Five charged spinless bosons on a sphere around a monopole

Five charged spinless bosons move on a continuous sphere of radius R = 0.1 bohr, pierced evenly by two flux quanta (all Landau levels, no Zeeman term). In units of R and ħ²/mR², and with kinetic momenta π, H = Σ½πᵢ² + ΣV over ten pairs, with V = 0.1/r along the chord r. E is the lowest level with L = 0.

Bounds are rounded outwards (lower ones down, upper ones up). Gaps come from the printed numbers.

Shells l = 1, 2, 3, 4, … have energies 0.5, 2.5, 5.5, 9.5, … This symmetry first occurs in the configuration (1)⁴(2), and has 1, 2, 2, 3, 1, 4, 4, … multiplets at kinetic energies 4.5, 8.5, 9.5, 11.5, 12.5, 13.5, 14.5, … So r ≤ 2 gives E ≥ 4.5 + 10 × 0.05 = 5.

In Legendre polynomials 1/r = ΣPₖ and r = 4/3 − (4/5)P₁ − (4/21)P₂ − (4/45)P₃ − … By exchange symmetry and angular momentum J, that state and the first of some other symmetries have these numbers of pairs.
pair | J | ⟨1/r⟩ = ⟨P₀⟩ + ⟨P₁⟩ + … | ⟨r⟩ | L = 0 | L = 6 | L = 1 | L = 3
(1)², symmetric | 0 | 1 − 1/2 + 1/10 = 3/5 | 12/7 | 7/3 | 0 | 14/3 | 3
(1)², symmetric | 2 | 1 + 1/4 + 1/100 = 63/50 | 198/175 | 11/3 | 6 | 16/3 | 7
(1)(2), symmetric | 1 | 1 − 1/5 − 1/5 + 3/35 = 24/35 | 32/21 | 14/5 | 0 | 0 | 0
(1)(2), symmetric | 3 | 1 + 7/15 + 3/35 + 1/245 = 1144/735 | 416/441 | 6/5 | 4 | 0 | 0
For L = 0, first order is 4.5 + 0.1 × (1.4000 + 4.6200 + 1.9200 + 1.8678), so E ≤ 5.481. Bazley's V ≥ Π(ΠV⁻¹Π)⁻¹Π, with Π projecting on this configuration, puts 1/⟨r⟩ for ⟨1/r⟩, giving 4.5 + 0.1 × (1.3611 + 3.2407 + 1.8375 + 1.2721) ≈ 5.271. The untouched levels start at 8.5, so E ≥ 5.271.

Projecting V + c on all products under a kinetic cut leaves the others above cut − 10c. For example 1/(V + 1.5) ≈ 0.627 − 0.0334P₁ − 0.0293P₂ − 0.0261P₃ − … Against Rayleigh–Ritz there, relative to the Coulomb shift 0.974:
cut | multiplets | c | lower | upper | gap | time
9.5 | 3 | 0.4 | 5.405 | 5.476 | 7.3% | 90 ms
13.5 | 9 | 0.8 | 5.429 | 5.475 | 4.7% | 0.24 s
16.5 | 20 | 1.1 | 5.438 | 5.474 | 3.7% | 0.52 s
20.5 | 41 | 1.5 | 5.444 | 5.474 | 3.1% | 2.0 s
At the last cut c = 0 would give 5.401. Altogether 5.444 ≤ E ≤ 5.474. In the trial state's main configurations, the projected (and trial) state has weight 0.999 (0.999) in (1)⁴(2) and 0.001 (0.001) in (1)²(2)³, and its pairs average P₁ ≈ −0.031 (−0.031), P₂ ≈ −0.022 (−0.023) and P₃ ≈ 0.022 (0.021).

The same method encloses those other symmetries' lowest levels.
symmetry | first in | first order | lowest level | against E
L = 6 | (1)⁴(2) | 4.5 + 0.1 × (7.5600 + 6.2259) ≈ 5.879 | [5.781, 5.836] | 0.307 to 0.392 above
L = 1 | (1)⁵ | 2.5 + 0.1 × (2.8000 + 6.7200) ≈ 3.452 | [3.415, 3.444] | 2.000 to 2.059 below
L = 3 | (1)⁵ | 2.5 + 0.1 × (1.8000 + 8.8200) ≈ 3.562 | [3.507, 3.543] | 1.901 to 1.967 below